Rydberg blockade on a 7×3 array, at detuning Δ = 0

21 atoms sit on a square grid of spacing 1:
  1  2  3
  4  5  6
  7  8  9
 10 11 12
 13 14 15
 16 17 18
 19 20 21
A radius of 1.6 blockades 56 pairs. No such pair may be doubly excited. In units of half the Rabi frequency, H = −Σ σˣᵢ − Δk on the allowed configurations, where k counts excited atoms and Δ = 0. Bound the lowest energy E₀.

Bounds, including those on Hψ/ψ, ⟨k⟩ and the cliques' levels, are rounded outwards (lower ones down, upper ones up). Widths come from the printed bounds.

Keeping the blockade only inside the cliques {1,2,4,5}, {3}, {6,8,9}, {7,10}, {11,12,14,15}, {13}, {16,17,19,20}, {18,21} enlarges the space, which can only lower the energy. Each clique is then a superatom whose drive grows as √size, with lowest level −√4 = −2, −√3 > −1.733, −√2 > −1.415 and −√1 = −1, so E₀ ≥ −3×2 − 1.733 − 2×1.415 − 2×1 = −12.563.

Off-diagonal elements are ≤ 0, so E₀ ≥ min Hψ/ψ for any ψ > 0 (Barta). The N(k) configurations with k excitations leave at most F(k) atoms free to be excited. Take ψ = 0.62ᵏ. Then Hψ/ψ (last column) is lowest for an excited set that leaves the most free:
k | N | such a set | its free atoms | F | −k/0.62 − 0.62F ≥
0 | 1 | {} | {1…21} | 21 | −13.02
1 | 21 | {1} | {3,6…21} | 17 | −12.16
2 | 154 | {1,3} | {7…21} | 15 | −12.53
3 | 490 | {1,3,7} | {9,12…21} | 11 | −11.66
4 | 726 | {1,3,7,9} | {13…21} | 9 | −12.04
5 | 522 | {1,3,7,9,13} | {15,18,19,20,21} | 5 | −11.17
6 | 176 | {1,3,7,9,13,15} | {19,20,21} | 3 | −11.54
7 | 24 | {1,3,7,9,13,15,19} | {21} | 1 | −11.92
8 | 1 | {1,3,7,9,13,15,19,21} | {} | 0 | −12.91
So this ψ gives E₀ ≥ −13.02. From above, ψ = 0.5ᵏ weights the rows by N×0.25ᵏ, mostly k = 0 (3.7%), k = 1 (19.5%), k = 2 (35.8%), k = 3 (28.4%), k = 4 (10.5%) and k = 5 (1.9%). The unrounded weights give ⟨k⟩ ≥ 2.289, so E₀ ≤ −(2/0.5)⟨k⟩ ≤ −9.15.

Now let ψ be any function of k. Barta gives E₀ ≥ −11.85 if every ratio r(k) = ψ(k+1)/ψ(k) has F(k)r(k) ≤ 11.85 − k/r(k−1). Rounding each down:
  r(0) = 11.85/21 → 0.564
  r(1) = (11.85 − 1/0.564)/17 → 0.592
  r(2) = (11.85 − 2/0.592)/15 → 0.564
  r(3) = (11.85 − 3/0.564)/11 → 0.593
  r(4) = (11.85 − 4/0.593)/9 → 0.567
  r(5) = (11.85 − 5/0.567)/5 → 0.606
  r(6) = (11.85 − 6/0.606)/3 → 0.649
  r(7) = (11.85 − 7/0.649)/1 → 1.064
and finally 11.85 − 8/1.064 ≈ 4.3 ≥ 0. This is a tridiagonal eigenproblem with squared off-diagonals (k+1)F(k) = 21, 34, 45, 44, 45, 30, 21, 8. Rayleigh's upper bound replaces F(k) by its mean (k+1)N(k+1)/N(k), giving 21, 2²×154/21 ≈ 29.3, 3²×490/154 ≈ 28.6, 4²×726/490 ≈ 23.7, 5²×522/726 ≈ 18.0, 6²×176/522 ≈ 12.1, 7²×24/176 ≈ 6.68, 8²×1/24 ≈ 2.67.

Or each excited atom brings its own factor:
atoms | neighbours | factor | true occupation ≈
1, 3, 19, 21 | 1: {2,4,5} | 0.72 | 0.29
2, 20 | 2: {1,3,4,5,6} | 0.36 | 0.05
4, 6, 16, 18 | 4: {1,2,5,7,8} | 0.54 | 0.09
7, 9, 13, 15 | 7: {4,5,8,10,11} | 0.72 | 0.21
10, 12 | 10: {7,8,11,13,14} | 0.54 | 0.12
5, 17 | 5: {1,2,3,4,6,7,8,9} | 0.27 | 0.01
8, 14 | 8: {4,5,6,7,9,10,11,12} | 0.36 | 0.04
11 | 11: {7,8,9,10,12,13,14,15} | 0.27 | 0.02
Of the 2115 configurations, none is worse than the first of these three:
  none excited, all free: −8×0.72 − 4×0.36 − 6×0.54 − 3×0.27 ≥ −11.250
  {5,11,17} excited, none free: −3/0.27 ≥ −11.112
  {5,10,12,17} excited, none free: −2/0.27 − 2/0.54 ≥ −11.112
So E₀ ≥ −11.250, against −13.02 with one factor.

Barta's and Rayleigh's bounds, each optimized separately, with parameters counted after symmetry and widths relative to the 9.6247 that driving provably gains:
  ψ(k), from the two tridiagonal eigenvalues (8 parameters): [−11.8410, −9.2046], 27%
  a factor per excited atom (8 parameters): [−11.1804, −9.5874], 17%
  × a function of k (15 parameters): [−10.5595, −9.5982], 10%
  × a factor per free atom (22 parameters, 0.2 s): [−9.8235, −9.6219], 2.1%
  × pair factors at distance 2 in the blockade graph (39 parameters, 0.4 s): [−9.7062, −9.6234], 0.86%
  eigenvector (all 2115 configurations): [−9.6248, −9.6247]

Eigenvectors also give E₀ ≥ −8.9598 at Δ = −0.25 and −10.3825 at 0.25. By concavity in Δ, the ground state's ⟨k⟩ lies between 4(9.6247 − 8.9598) = 2.6596 and 4(10.3825 − 9.6247) = 3.0312.